Classical spins with pseudo-dipolar and single-ion terms on the bcc lattice, with J₁, P₁ and A

The infinite bcc lattice consists of the integer points (x, y, z) with all three coordinates even or all odd, with metric R² = x² + y² + z². Each site has a classical unit vector S in three dimensions, and each pair of class 1 has the energy J₁ S·S′ + P₁(n·S)(n·S′). For the separation (x, y, z) from S to S′, n is the shortest integer vector along it. Each site adds A S_z².

class | R² | example | pairs per site
1 | 3 | (0,0,0) to (1,1,1) | 4

Bound the ground-state energy per site, E₀, for (J₁, P₁, A) = (1, −1, −1), (−3, −3, −2), (−5, 3, 1) and (−1, 1, −3).

Decimal bounds are rounded outwards (lower ones down, upper ones up). Gaps come from the printed bounds.

The Luttinger–Tisza method relaxes |S| = 1 on every site to ⟨|S|²⟩ = 1 on average. The energy is then a quadratic form in Fourier modes, so E₀ ≥ min λ(k), where λ is the lowest eigenvalue of Λ = ½ Σ M e^(ik·r), summed over the separations r, with M the matrix of a bond S·MS′ (and twice the single-ion matrix at r = 0). Here k·r = ux + vy + wz. The nonzero upper entries are
Λ(x,x) = Λ(y,y) = 4J₁ cos u cos v cos w + 4P₁ cos u cos v cos w
Λ(x,y) = −4P₁ sin u sin v cos w
Λ(x,z) = −4P₁ sin u cos v sin w
Λ(y,z) = −4P₁ cos u sin v sin w
Λ(z,z) = 4J₁ cos u cos v cos w + 4P₁ cos u cos v cos w + A

Symmetric points of the zone, with some exact eigenvalues, are:
k₁ = (0°, 0°, 0°): 4J₁ + 4P₁ (×2), 4J₁ + 4P₁ + A
k₂ = (180°, 0°, 0°): −4J₁ − 4P₁ (×2), A − 4J₁ − 4P₁
k₃ = (90°, 90°, 0°): −4P₁, A, 4P₁
k₄ = (90°, 0°, 90°): 0, and two more
k₅ = (90°, 90°, 90°): 0 (×2), A

For (1, −1, −1), the largest singular value of M is 2 in class 1, and the single-ion term is at least −1, so term by term E₀ ≥ −4·2 − 1 = −9.
In floating point, λ = −1, −1, −4, −4.5311, −1 at the symmetric points. The least found is −4.5311, at k₄. A grid of N steps along each reciprocal period misses at most B(2π/N)²/8, where B sums bounds on Λ's second derivatives in those phases. With B = 12, the grids N = 8, 64, 8192 (refined only where needed, in interval arithmetic) each have the least λ = −4.5311, and so prove E₀ ≥ −5.46, −4.546, −4.5312, in 0.4 s.
Collinear spins with periods (1,1,1), (1,−1,1), (2,0,−2), pointing along [−1324,0,−1499] at (0,0,0); [1324,0,1499] at (2,0,0), have energies per site, coupling by coupling, of (0, −3.96937, −0.56175) and E ≤ −4.5311. So −4.5312 ≤ E₀ ≤ −4.5311. Relative to the size of the upper bound, the gaps were 99% (terms) and 0.0022% (Luttinger–Tisza, all from the grid and rounding).

For (−3, −3, −2), the largest singular value of M is 12 in class 1, and the single-ion term is at least −2, so term by term E₀ ≥ −4·12 − 2 = −50.
Here λ = −26, 22, −12, −13.0416, −2 at the symmetric points. The least found is −26, at k₁. With B = 72, the grids N = 8, 64, 8192 each have the least λ = −26, and so prove E₀ ≥ −31.6, −26.087, −26.0001, in 0.1 s.
Parallel spins along (0,0,1) have energies (−12, −12, −2) and E = −26. So −26.0001 ≤ E₀ ≤ −26. The gaps were 92% (terms) and 0.00038% (Luttinger–Tisza, all from the grid and rounding).

For (−5, 3, 1), the largest singular value of M is 5 in class 1, and the single-ion term is at least 0, so term by term E₀ ≥ −4·5 = −20.
Here λ = −8, 8, −12, −11.5104, 0 at the symmetric points. The least found is −12, at k₃. With B = 48, the grids N = 8, 64, 8192 each have the least λ = −12, and so prove E₀ ≥ −15.8, −12.058, −12.0001, in 0.4 s.
Collinear spins with periods (1,1,1), (−1,3,−1), (−1,−1,3), pointing along [1,−1,0] at (0,0,0), (0,0,2); [−1,1,0] at (2,0,0), (0,2,0), have energies (0, −12, 0) and E = −12. So −12.0001 ≤ E₀ ≤ −12. The gaps were 67% (terms) and 0.00083% (Luttinger–Tisza, all from the grid and rounding).

For (−1, 1, −3), the largest singular value of M is 2 in class 1, and the single-ion term is at least −3, so term by term E₀ ≥ −4·2 − 3 = −11.
Here λ = −3, −3, −4, −5.7720, −3 at the symmetric points. The least found is −5.7720, at k₄. With B = 12, the grids N = 8, 64, 8192 each have the least λ = −5.7720, and so prove E₀ ≥ −6.70, −5.787, −5.7721, in 0.4 s.
Collinear spins with periods (1,1,1), (1,−1,1), (2,0,−2), pointing along [−1139,0,1644] at (0,0,0); [1139,0,−1644] at (2,0,0), have energies (0, −3.7450, −2.0270) and E ≤ −5.7720. So −5.7721 ≤ E₀ ≤ −5.7720. The gaps were 91% (terms) and 0.0017% (Luttinger–Tisza, all from the grid and rounding).